Two proposed lower bounds for three attracting masses, 7, 9 and 9

In the 3D continuum (ħ = 1), three particles with masses 7, 9 and 9 have
H = p₁²/14 + p₂²/18 + p₃²/18 − 1/r₁₂ − 3/r₁₃ − 5/r₂₃.
E is the bottom of the spectrum at zero total momentum, with no exchange symmetry imposed.
Test these claims.
(a) Replace each −g/r by its tangent in r², −3g/(2d) + gr²/(2d³), with g/d³ = 20mᵢmⱼ. All six modes then have frequency √500, so E ≥ 3√500 − 1.5·(1260^(1/3) + 11340^(1/3) + 40500^(1/3)).
(b) The local energy of exp(−63r₁₂/16 − 189r₁₃/16 − 45r₂₃/2) is −1215/16 − (1701/256)·cos θ₁ − (315/32)·cos θ₂ − (945/32)·cos θ₃, with θᵢ the angle at i. A triangle's cosines sum to at most 3/2, at 60°, so E ≥ −1215/16 − (1701/256 + 315/32 + 945/32)/2.

Final and intermediate bounds are rounded outwards (lower ones down, upper ones up) unless marked otherwise, with their coefficients rounded in the safe direction. The gap comes from the printed bounds.

1. A trial state. Any state's mean energy bounds E from above. Put r₁₂ = x + y, r₁₃ = x + z, r₂₃ = y + z, with volume r₁₂r₁₃r₂₃ dx dy dz. For the weight exp(−αx − βy − γz), let Π = αβγ. In units of 1/Π³, the overlap (the integral of 1) is 2(α + β + γ)(αβ + αγ + βγ) − 4Π, and the integral of 1/r₁₂ is 2α²β² + (α + β + γ)Π. By parts, ψ = e^(−F) has ⟨p²⟩ = ⟨∇²F⟩/2. Take ψ = exp(−r₁₂ − 3r₁₃/2 − 3r₂₃).
ψ² has (α, β, γ) = (5, 8, 9), Π = 360 and overlap 2·22·157 − 4·360 = 5468. 1/r₁₂ gives 2·40² + 7920 = 11120, 1/r₁₃ gives 2·45² + 7920 = 11970 and 1/r₂₃ gives 2·72² + 7920 = 18288.
Then p₁² gives 11120 + (3/2)·11970 = 29075, p₂² gives 11120 + 3·18288 = 65984 and p₃² gives (3/2)·11970 + 3·18288 = 72819. The kinetic energy is (1/14)·29075 + (1/18)·65984 + (1/18)·72819 = 616648/63 and the net attraction is 11120 + 3·11970 + 5·18288 = 138470.
Multiplying the exponents by λ gives ⟨H⟩ ≤ 1.791λ² − 25.32λ. At λ ≈ 7.069, E ≤ −25.32²/(4·1.791) = −89042/995 ≤ −89.4.

2. A bound that holds. Each of these momenta is conjugate to its pair's separation, and is squared using p₁ + p₂ + p₃ = 0:
k₁₂ = 3p₁/4 − p₂/4, k₁₂² = 3p₁²/4 + p₂²/4 − 3p₃²/16
k₁₃ = 0.8p₁ − p₃/5, k₁₃² = 0.8p₁² − 0.16p₂² + p₃²/5
k₂₃ = 0.6p₂ − 0.4p₃, k₂₃² = −0.24p₁² + 0.6p₂² + 0.4p₃²
The kinetic energy is at least 0.0291k₁₂² + 0.0935k₁₃² + 0.105k₂₃², term by term:
p₁²: (3/4)·0.0291 + 0.8·0.0935 − 0.24·0.105 ≤ 1/14
p₂²: (1/4)·0.0291 − 0.16·0.0935 + 0.6·0.105 ≤ 1/18
p₃²: −(3/16)·0.0291 + 0.2·0.0935 + 0.4·0.105 ≤ 1/18
As ak² − g/r ≥ −g²/(4a), E ≥ −(1/0.0291 + 9/0.0935 + 25/0.105)/4 ≥ −92.2.

3. The claims.
(a) comes to −34.4 (rounded down), and is false: the trial state lies at least 55 below it. −1/r is concave in r², so its tangents lie above it, and the number is an upper bound.
(b) comes to −98.9 (rounded up). That's true, as E ≥ −92.2, but the argument fails. With unequal weights the equilateral triangle isn't the worst: the cosine terms reach 945/32 + 315/32 − 1701/256 ≈ 32.73, not 23.01.

Result: −92.2 ≤ E ≤ −89.4. The gap is 3.1% of the trial state's total binding, 89.4.